Temple's bound for H₆⁵⁺ as a piece of the triangular lattice

Nuclei 1–6, each of charge 1, are fixed in the xy plane at (0,0), (1,1), (3,1), (5,1), (7,1) and (8,0), with x in units of 1 and y in units of √3. An electron in ℝ³, at distances r₁, …, r₆ from them, has H = −½Δ − 1/r₁ − … − 1/r₆ in atomic units. We enclose its ground energy E from a trial function's mean ⟨H⟩ and variance σ².

Bounds are rounded outwards (lower ones down, upper ones up), and gaps come from the printed numbers. Each basis's ⟨H⟩ and Eckart's numerator are rounded up, and ρ and Eckart's denominator down.

The point group C₂v makes the sites within {1,6}, {2,5} and {3,4} equivalent. The distances, which the sums use unrounded, are
site | to 1 | to 2 | to 3 | to 4 | to 5 | to 6 | others' charge/distance, summed | ⟨H⟩ in its 1s orbital
1 | 0 | 2 | 3.46 | 5.29 | 7.21 | 8 | 1.24 | −1.71
2 | 2 | 0 | 2 | 4 | 6 | 7.21 | 1.56 | −2.00
3 | 3.46 | 2 | 0 | 2 | 4 | 5.29 | 1.73 | −2.17

The ground state has no node, so the group leaves it unchanged, and all trial functions below are invariant too. If ρ is at most the next level of that symmetry, then ⟨(H−E)(H−ρ)⟩ ≥ 0, so E ≥ ⟨H⟩ − σ²/(ρ − ⟨H⟩) once ⟨H⟩ < ρ. Birman–Schwinger with N Sturmian shells on each of the 6 sites and a bounded tail certifies these floors under the first three such levels:
N | lowest | second | third | time
2 | −3.68 | −3.60 | −3.51 | 20 ms
4 | −2.57 | −2.34 | −2.07 | 20 ms
6 | −2.39 | −2.06 | −1.71 | 50 ms
8 | −2.35 | −1.98 | −1.59 | 0.1 s
12 | −2.34 | −1.94 | −1.55 | 1.6 s
13 | −2.330 | −1.934 | −1.541 | 2.4 s
So take ρ = −1.94.

As a first trial function u, add up
e^(−0.6rᵢ²) + e^(−4rᵢ²) for i = 1,6;
4e^(−0.6rᵢ²) + 3e^(−4rᵢ²) for i = 2,5;
e^(−0.12rᵢ²) + 10e^(−0.6rᵢ²) + 6e^(−4rᵢ²) for i = 3,4.
With T = −½Δ and V = T − H, normalized u has ⟨T⟩ = 0.586, ⟨V⟩ = 2.899, ‖Tu‖² = 1.223, 2⟨Tu,Vu⟩ = 5.183 and ⟨V²⟩ = 9.633. So ⟨H⟩ is in [−2.314, −2.313] and σ² = ‖Hu‖² − ⟨H⟩² ≈ 1.223 − 5.183 + 9.633 − 5.353, from unrounded integrals, is at most 0.320, which gives E ≥ −2.314 − 0.320/0.373 ≥ −3.18.

Now give each site Gaussians with exponents 0.03×2.5ʲ, j = 0–31 for s, 1–10 for p, 1–6 for d and 2–4 for f, and keep their combinations of that symmetry; the interval integrals take 7.8 s. Temple uses the Ritz vector, and Lehmann's bound is Temple's maximized over the basis, which grows in j or in angular momentum, whichever gives the smaller σ². The split is the percentage of σ² within 0.1 of a site, from 0.1 to 1, and beyond 1 (uncertified).
basis | size | ⟨H⟩ | σ² ≤ | split | Temple | Lehmann | its gap/(−E)
s, j≤3 | 12 | −2.266 | 0.443 | 36/54/10 | −3.63 | −3.50 | 53%
s, j≤6 | 21 | −2.318 | 0.260 | 82/16/2 | −3.01 | −2.91 | 25%
s, j≤10 | 33 | −2.320 | 0.0604 | 78/13/9 | −2.48 | −2.48 | 6.9%
s, j≤15 | 48 | −2.3201 | 0.0180 | 29/40/31 | −2.368 | −2.365 | 1.9%
sp, j≤15 | 108 | −2.3251 | 0.00868 | 60/25/15 | −2.348 | −2.346 | 0.90%
sp, j≤20 | 123 | −2.32510 | 0.00415 | 15/54/31 | −2.3359 | −2.3342 | 0.39%
spd, j≤20 | 177 | −2.32568 | 0.000565 | 89/6/5 | −2.3272 | −2.3271 | 0.061%
spd, j≤25 | 192 | −2.325684 | 0.000121 | 51/27/22 | −2.32600 | −2.32594 | 0.011%
spd, j≤31 | 210 | −2.325684 | 7.24×10⁻⁵ | 19/44/37 | −2.32588 | −2.32582 | 0.0058%
spdf, j≤31 | 246 | −2.3256891 | 3.68×10⁻⁵ | 30/44/26 | −2.325785 | −2.325745 | 0.0024%
In the last row Temple's bound is 3.68×10⁻⁵/0.386 ≈ 9.5×10⁻⁵ under ⟨H⟩, and beats the Sturmian floor −2.330.

Raising the top exponent from 2.7×10⁶ to 2.7×10⁸ divides σ² by 4.7 and lifts Temple's bound by 0.0012, while the unrounded ⟨H⟩ moves by less than 10⁻⁹. A missing cusp costs variance in proportion to (charge × ψ)² at the site. The best ψ has |ψ| = 0.056 at {1,6}, |ψ| = 0.20 at {2,5} and |ψ| = 0.43 at {3,4}, which, counting every site, predicts shares of 1%, 18% and 81%; within 0.1 of the sites, the row spd, j≤20 has 2%, 17% and 81% (rounded to total 100%).

Leaving out some of the 246 functions moves the two unrounded bounds as follows:
left out | ⟨H⟩ rises by | Lehmann falls by
j>10 | 6.2×10⁻⁶ | 0.12
exponents up to 0.075 | 1.6×10⁻⁶ | 6.5×10⁻⁶
p | 0.00040 | 0.0062
d | 0.00046 | 0.0057
f | 4.7×10⁻⁶ | 7.1×10⁻⁵
those on {1,6} | 0.00075 | 0.00086
those on {2,5} | 0.0084 | 0.0085
those on {3,4} | 0.074 | 0.11

The second level's floor from N = 4, −2.34, is under E itself and can't serve as ρ. With ρ = −2.06 from N = 6, Temple's last gap would be 0.00014 in place of 9.5×10⁻⁵. Ignoring symmetry, ρ couldn't exceed the first excited level, about −2.142 (uncertified), which would widen the gap at least 2.0-fold. Lehmann's method with two levels under ρ = −1.55 gives E ≥ −2.325717. Its floor for the second level of this symmetry, with the second Ritz value, puts that level in [−1.925125, −1.925079], which is [0.400564, 0.400638] above E. By Eckart's inequality, at most (⟨H⟩ − E)/(ρ − E) ≤ 2.8×10⁻⁵/0.385 ≤ 7.3×10⁻⁵ of the last Ritz vector's squared norm lies outside the true state. Altogether −2.325717 ≤ E ≤ −2.3256891.